Certified bond orders and charges of a C₁₂H₁₂ dication with one pentagon in the Hubbard model

The neutral parent is C₁₂H₁₂, with the SMILES [CH2]C(=CC=C)C1=C([CH2])C=CC1=C. Its 12 carbons, numbered in that order, have one π orbital each, and the 12 bonds are 1–2–3–4–5, 6–7–8, 9–10–11–12, 2–6, 6–11 and 7–9. The Hamiltonian is H = −t Σ hᵢⱼ + U Σ nᵢ↑nᵢ↓, where hᵢⱼ = Σσ (c†ᵢσ cⱼσ + h.c.) hops along a bond. Here t = 1 and U = 2, so energies are in units of t.

Consider the lowest state of this finite lattice model with 10 π electrons and total spin S = Sᶻ = 0, or the equal mixture if there are several. We bound its expectation values of 12 local operators X, such as h₉,₁₀, n₉, n₁↑n₁↓ and S₉·S₁₀. A bond's order is ⟨hᵢⱼ⟩/2.

Bounds are rounded outwards (lower ones down, upper ones up, after a tiny safety margin that can shift even round values). Ratios and percentages come from the printed numbers.

The Hückel levels are −2.365, −1.750, −1.247, −1.148, −0.618, 0 (twice), 0.445, 1.041, 1.618, 1.802 and 2.223, so 10 free electrons close a shell below a gap of 0.618. A Lanczos vector of spin 0 over 627,264 determinants shows that the lowest singlet has ⟨H⟩ ≤ −10.7556, against −9.9662 for the best determinant found, a correlation energy of 0.7894. So that singlet's ⟨X⟩ lies between the least and greatest values over all moments that obey its ceiling on ⟨H⟩, make ⟨A†B⟩ a positive semidefinite matrix, and have ⟨A†Z⟩ = 0 for Z = Σnᵢ − 10 and the total Sᶻ and S⁺. They are also invariant under spin rotations and the symmetry (7↔11, 8↔12, 9↔10). A and B run over 1, cᵢσ, nᵢ, nᵢ↑nᵢ↓, cᵢ↑cᵢ↓ and the spins Sᵢ and the families below, together with adjoints, spin-rotated images and i ↔ j.

level | added | moments | ⟨H⟩ ≥ | room under the ceiling | room/correlation energy | seconds for all X
1 | nᵢ↓cᵢ↑ on the 12 atoms | 432 | −11.3256 | 0.5700 | 72% | 3.3
2 | Sᶻᵢcⱼ↑ + S⁻ᵢcⱼ↓ on the 12 bonds | 857 | −11.0072 | 0.2516 | 32% | 15
3 | Sᶻᵢcₖ↑ + S⁻ᵢcₖ↓ on the 16 pairs i, k two bonds apart | 1760 | −10.8931 | 0.1375 | 17% | 66
4 | stationarity conditions, ⟨[H, A†B]⟩ = 0, true of any eigenstate, for A and B of the form cᵢ↑ or nᵢ↓cᵢ↑ | 1874 | −10.8891 | 0.1335 | 17% | 100

Each end of each interval on ⟨X⟩ has its own verified certificate.

X | free electrons | level 1 | level 2 | level 3 | level 4 | symmetry-averaged trial state
h₁₂ | 1.374 | [0.22, 1.88] | [0.64, 1.73] | [0.817, 1.630] | [0.942, 1.500] | 1.319
h₂₃ | 1.024 | [−0.04, 1.68] | [0.35, 1.47] | [0.526, 1.355] | [0.690, 1.171] | 0.972
h₂₆ | 0.900 | [−0.08, 1.63] | [0.26, 1.41] | [0.422, 1.286] | [0.593, 1.124] | 0.857
h₇₉ | 0.856 | [0.17, 1.48] | [0.42, 1.29] | [0.494, 1.151] | [0.625, 1.032] | 0.787
h₉,₁₀ | 1.647 | [0.25, 1.93] | [0.72, 1.83] | [0.979, 1.780] | [1.062, 1.700] | 1.538
h₉,₁₀ − h₇₉ | 0.791 | [−1.04, 1.63] | [−0.43, 1.34] | [−0.076, 1.234] | [0.107, 1.013] | 0.751
n₃ | 0.642 | [0.18, 1.32] | [0.33, 1.13] | [0.410, 1.002] | [0.559, 0.891] | 0.674
n₉ | 1.039 | [0.46, 1.19] | [0.65, 1.13] | [0.762, 1.086] | [0.795, 1.025] | 0.985
n₁↑n₁↓ | 0.080 | [−0.01, 0.38] | [−0.01, 0.24] | [0.000, 0.173] | [0.015, 0.130] | 0.051
n₉↑n₉↓ | 0.270 | [−0.01, 0.31] | [0.02, 0.27] | [0.052, 0.239] | [0.063, 0.222] | 0.162
S₇·S₉ | −0.069 | [−0.62, 0.62] | [−0.32, 0.05] | [−0.232, 0.007] | [−0.219, −0.002] | −0.086
S₉·S₁₀ | −0.254 | [−0.70, 0.70] | [−0.57, 0.02] | [−0.522, −0.103] | [−0.502, −0.127] | −0.376

Level 4 proves that bond 9–10 has a higher order than 7–9 and that atom 3 has a positive π charge. No level proves that the interaction lowers ⟨n₁↑n₁↓⟩, that the interaction lowers ⟨S₉·S₁₀⟩ or that atom 9 has a positive π charge, as in the trial state. Subtracting level 4's intervals of h₉,₁₀ and h₇₉ would give [0.030, 1.075], 1.15 times as wide as bounding the difference itself. Stationarity narrows the intervals by 9% for S₇·S₉ up to 44% for n₃.

A worse trial state raises the ceiling. At level 3 the interval for h₇₉ then grows like this:

ceiling raised by | room | interval | width/√room
0 | 0.1375 | [0.494, 1.151] | 1.8
0.1 | 0.2375 | [0.388, 1.247] | 1.8
0.4 | 0.5375 | [0.162, 1.440] | 1.7
2 | 2.1375 | [−0.502, 1.888] | 1.6

From the first row to the third, the width goes as the room to the power 0.49, near the ½ expected if the least energy at fixed ⟨X⟩ is quadratic in ⟨X⟩.